Barta bounds for the 5gπ level of FHe¹⁰⁺ at R = 3

An electron in ℝ³ has H = −½Δ − 9/r_A − 2/r_B in atomic units, with A and B fixed 3 apart. With ξ = (r_A+r_B)/3 and η = (r_B−r_A)/3, 5gπ is ρe^(iφ)f(ξ)g(η), in cylindrical ρ and φ, where f has no node and g has 3 nodes. We enclose its energy E without any integral.

Bounds are rounded outwards (lower ones down, upper ones up). Gaps come from the printed bounds.

For E = −(2/9)p², 2r_Ar_B(H−E) acts on fg as the sum of
X = −(ξ²−1)∂² − 4ξ∂ + p²(ξ²−1) − 33ξ and Y = −(1−η²)∂² + 4η∂ + p²(1−η²) − 21η.
X's lowest eigenvalue α and Y's fourth β grow with p and cancel at 5gπ, so α + β ≥ 0 at some p proves E ≥ −(2/9)p². Barta's inequality, applied between the nodes, keeps them within the ranges of Xf/f and Yg/g for trial functions with the right numbers of nodes. These ratios have poles unless Xf and Yg vanish at the nodes.

From below, take p = 4.2, t = (ξ−1)/(ξ+1) in [0,1), and f = (ξ+1)^(1.93) e^(−4.2ξ). Then Xf/f has the term (8.4×3.93 − 33)ξ ≥ 0.012, and the rest is −20.072 − 5.655t, which runs from −20.072 at t = 0 to −25.727 at 1. Adding the ξ term's 0.012, α ≥ −25.72.
Put g = (η+0.25)(η−0.48)(η−0.86)exp(∫v dη) with v = ℓ + (η+0.25)(η−0.48)(η−0.86)(0.01), where ℓ ≈ 1.956 + 0.969η + 0.384η² has the least degree that makes Yg vanish at −0.25, 0.48 and 0.86. Then Yg/g = 17.64 − 21η − 17.64η² − (1−η²)(4.798 + 4.540η + 2.430η² + 0.762η³ + 0.159η⁴ + 0.007η⁵ + 0.0001η⁶) + 4η(1.957 + 0.970η + 0.373η² + 0.01η³) − (−18.174 − 12.379η − 6.591η² − 2.260η³ − 0.06η⁴), the last bracket coming from differentiating the factor (η+0.25)(η−0.48)(η−0.86). That is
31.016 − 5.335η − 4.802η² + 7.530η³ + 2.371η⁴ + 0.755η⁵ + 0.158η⁶ + 0.007η⁷ + 0.0001η⁸,
whose turning and end values are 25.786 at η = −1, 32.008 at −0.33, 28.084 at 0.61 and 31.701 at 1. So β ≥ 25.78, α + β ≥ 0.06, and E ≥ −(2/9)(4.2)² ≥ −3.92. Here and below, coefficients are shown rounded, but each step and value uses the exact ones.

From above, take p = 3.2, and f = (ξ+1)^(3.156) e^(−3.2ξ). Then Xf/f has the term (6.4×5.156 − 33)ξ ≤ −0.0016, and the rest is −26.510 − 13.116t, which runs from −26.510 at t = 0 to −39.627 at 1. Adding the ξ term's −0.0016, α ≤ −26.51.
Put g = (η+0.216)(η−0.463)(η−0.847)exp(∫v dη) with v = ℓ + (η+0.216)(η−0.463)(η−0.847)(0.037), where ℓ ≈ 2.086 + 0.550η − 0.143η² has the least degree that makes Yg vanish at −0.216, 0.463 and 0.847. Then Yg/g = 10.24 − 21η − 10.24η² − (1−η²)(4.918 + 1.950η − 0.347η² − 0.048η³ + 0.075η⁴ − 0.014η⁵ + 0.001η⁶) + 4η(2.089 + 0.554η − 0.183η² + 0.037η³) − (−20.444 − 14.458η − 2.776η² + 1.018η³ − 0.222η⁴)
= 25.766 − 0.136η + 0.019η² + 0.248η³ − 0.052η⁴ − 0.035η⁵ + 0.073η⁶ − 0.014η⁷ + 0.001η⁸,
whose turning and end values are 25.744 at η = −1, 25.807 at −0.45, 25.729 at 0.43 and 25.871 at 1. So β ≤ 25.88, α + β ≤ −0.63, and E ≤ −(2/9)(3.2)² ≤ −2.27.

At p = 4.2, β's floor 25.78 becomes 27.69 with the node −0.25 at −0.3, 20.27 with the node −0.25 at −0.2, 11.53 with the node 0.48 at 0.43, 20.31 with the node 0.48 at 0.53, 5.86 with the node 0.86 at 0.81, −17.12 with the node 0.86 at 0.91 and 25.70 without the coefficient 0.01. A floor can rise here because the certificate's numbers were rounded. Without (ξ+1)^(1.93), Xf/f would fall like −16.2ξ and give no bound.

Tuning p, the nodes and the polynomials in the two exponents, of the listed degrees in t and η, gives these bounds on E. It starts from a fit to the finite-difference results below. The slack is how far the floors lie under α and β at the true p.
degrees | lower | upper | gap/(−E) | slack under α, β | time
0, 3 | −3.46 | −2.36 | 42% | 9, 0.06 | 0.2 s
0, 4 | −3.46 | −2.37 | 41% | 9, 0.008 | 0.2 s
1, 5 | −2.652 | −2.570 | 3.1% | 0.05, 0.004 | 0.2 s
1, 6 | −2.651 | −2.570 | 3.1% | 0.05, 0.0006 | 0.2 s
2, 7 | −2.6465 | −2.6436 | 0.11% | 0.02, 0.0001 | 0.2 s
3, 9 | −2.64453 | −2.64422 | 0.012% | 0.0003, 7×10⁻⁶ | 0.3 s
4, 11 | −2.644497 | −2.644478 | 0.00072% | 0.0001, <10⁻⁶ | 0.5 s

Finite differences, uncertified, give E ≈ −2.64448 and α = −β ≈ −26.68, with g vanishing at η ≈ −0.222, 0.468 and 0.849.